Zero-point isotope shift between ⁶⁹Ga²⁸Si and ⁷¹Ga²⁸Si

The ⁴Σ⁻ state of ⁶⁹Ga²⁸Si, not rotating and with electron spin ignored, is modelled in cm⁻¹ on the whole line by

H = −1.431653 d²/dx² + V, V = 17130y² + 400y³ + 2000y⁴ − 300y⁵, y = 1 − e⁻ˣ < 1.

Here x = 1.3(r − 2.419) for a bond length r in Å, and the reduced mass 19.89965 u gives the kinetic coefficient K = 1.431653. V was fitted to CCSD(T)/def2-TZVPP energies from 2.17 to 2.87 Å (rms error 2 cm⁻¹ about its unrounded minimum) and made to keep a single well outside that range; the rounded numbers define H.

For ⁷¹Ga²⁸Si (reduced mass 20.06292 u) V is the same and K = 1.420002. With E(K) the lowest eigenvalue, bound Δ = E(1.431653) − E(1.420002), and the rms spread of r in ⁶⁹Ga²⁸Si. All claims are about this model, not about experiment.

Bounds, including derived ones and any figure marked "at least", are rounded outwards (lower ones down, upper ones up). Percentages of Δ come from the printed bounds, and ⟨V⟩ is the printed upper bound less the kinetic energy.

Sturm's theorem gives V ≥ 17130(y + 6×10⁻⁵)² − 0.053, a Morse curve, so at each K used below

E(K) ≥ 1.00006√(17130K) − K/4 − 0.053.

This is 156.200 for ⁶⁹Ga²⁸Si and 155.564 for ⁷¹Ga²⁸Si. The state exp(−px − be⁻ˣ) has kinetic energy Kp/2. For ⁶⁹Ga²⁸Si, p = 109.12 and b = 109.6 give 78.110988 and ⟨V⟩ ≈ 78.266117, so E ≤ 156.377105, with energy variance 0.1175. For ⁷¹Ga²⁸Si, p = 109.52 and b = 110 give 77.759310 and ⟨V⟩ ≈ 77.981085, so E ≤ 155.740395, with energy variance 0.1040. From V ≥ 17200y² − 3, the next levels are at least 464.5 and 462.6. Temple's inequality subtracts 0.1175/308.12 and 0.1040/306.86, leaving the lower bounds 156.376723 and 155.740055.

Subtracting gives 0.45 ≤ Δ ≤ 0.82 with the Morse bound. But H is linear in K, so E(K) is concave, and the slope Δ/0.011651 lies between those of chords reaching a distance h further out on either side, to fictitious masses. Errors in E are then multiplied by 0.011651/h, while curvature costs more as h grows. With h = 0.2, the Morse formula gives E(1.631653) ≥ 166.732 and E(1.220002) ≥ 144.214, so

(166.732 − 156.377105)/0.2 ≤ Δ/0.011651 ≤ (155.740395 − 144.214)/0.2, or 0.603 ≤ Δ ≤ 0.672.

The table repeats this with three grades of bound on E, each also calculated at the fictitious masses. The last multiplies the trial state by a sextic in y (4 ms per mass), which gives [156.3769641, 156.3769642] and [155.7402708, 155.7402709] for the two real ones.

Δ from | Morse | Temple | Temple, 7 functions
subtraction | [0.45, 0.82] | [0.63632, 0.63705] | [0.6366932, 0.6366934]
h = 0.7 | [0.56, 0.75] | [0.57, 0.75] | [0.57, 0.75]
h = 0.2 | [0.603, 0.672] | [0.614, 0.663] | [0.614, 0.663]
h = 0.06 | [0.593, 0.678] | [0.628, 0.645] | [0.628, 0.645]
h = 0.01 | [0.42, 0.85] | [0.6338, 0.6396] | [0.6342, 0.6392]
h = 0.003 | [−0.1, 1.4] | [0.6336, 0.6397] | [0.6350, 0.6384]

With the Morse bound, chords at h = 0.2 narrow the width from 58% of Δ to 11%. With Temple's, subtraction (0.11% of Δ) beats the best chords (0.91%, at h = 0.01). With 7 functions, subtraction (3.1×10⁻⁵% of Δ) beats the best chords (0.53%, at h = 0.003). The table's best ends give 0.6366932 ≤ Δ ≤ 0.6366934 cm⁻¹. The harmonic rule √17130·(√1.431653 − √1.420002) = 0.63853 is too high by at least 0.0018; less the Morse term 0.011651/4 it is 0.63562, too low by at least 0.0010.

The slope dE/dK is ⟨−d²/dx²⟩. Chords to K = 1.431653 ± 0.001, with 11 functions, put it between 54.525 and 54.545, so Heisenberg's inequality gives Var x ≥ 1/(4·54.545). In the other direction, the sum rule Σₙ(Eₙ − E₀)|x₀ₙ|² = 1.431653 gives Var x ≤ 1.431653/(E₁ − E₀). From V ≥ 17200(y + 0.0003)² − 2, E₂ ≥ 773, and Lehmann's method with 10 functions proves E₁ − E₀ ≥ 310.933. Dividing by the scale 1.3 Å⁻¹, the rms spread of r in ⁶⁹Ga²⁸Si lies in [5.207, 5.220] pm. A grid solution has 5.214 pm, with 0.44% of the sum rule beyond n = 1 (both uncertified). The harmonic value 5.20070 pm is too low by at least 0.0063 pm.

Gaps and ratios use the printed bounds unless stated. Intermediate decimals and uncertified values are each rounded from full precision, but the Morse term is subtracted from the harmonic rule as printed.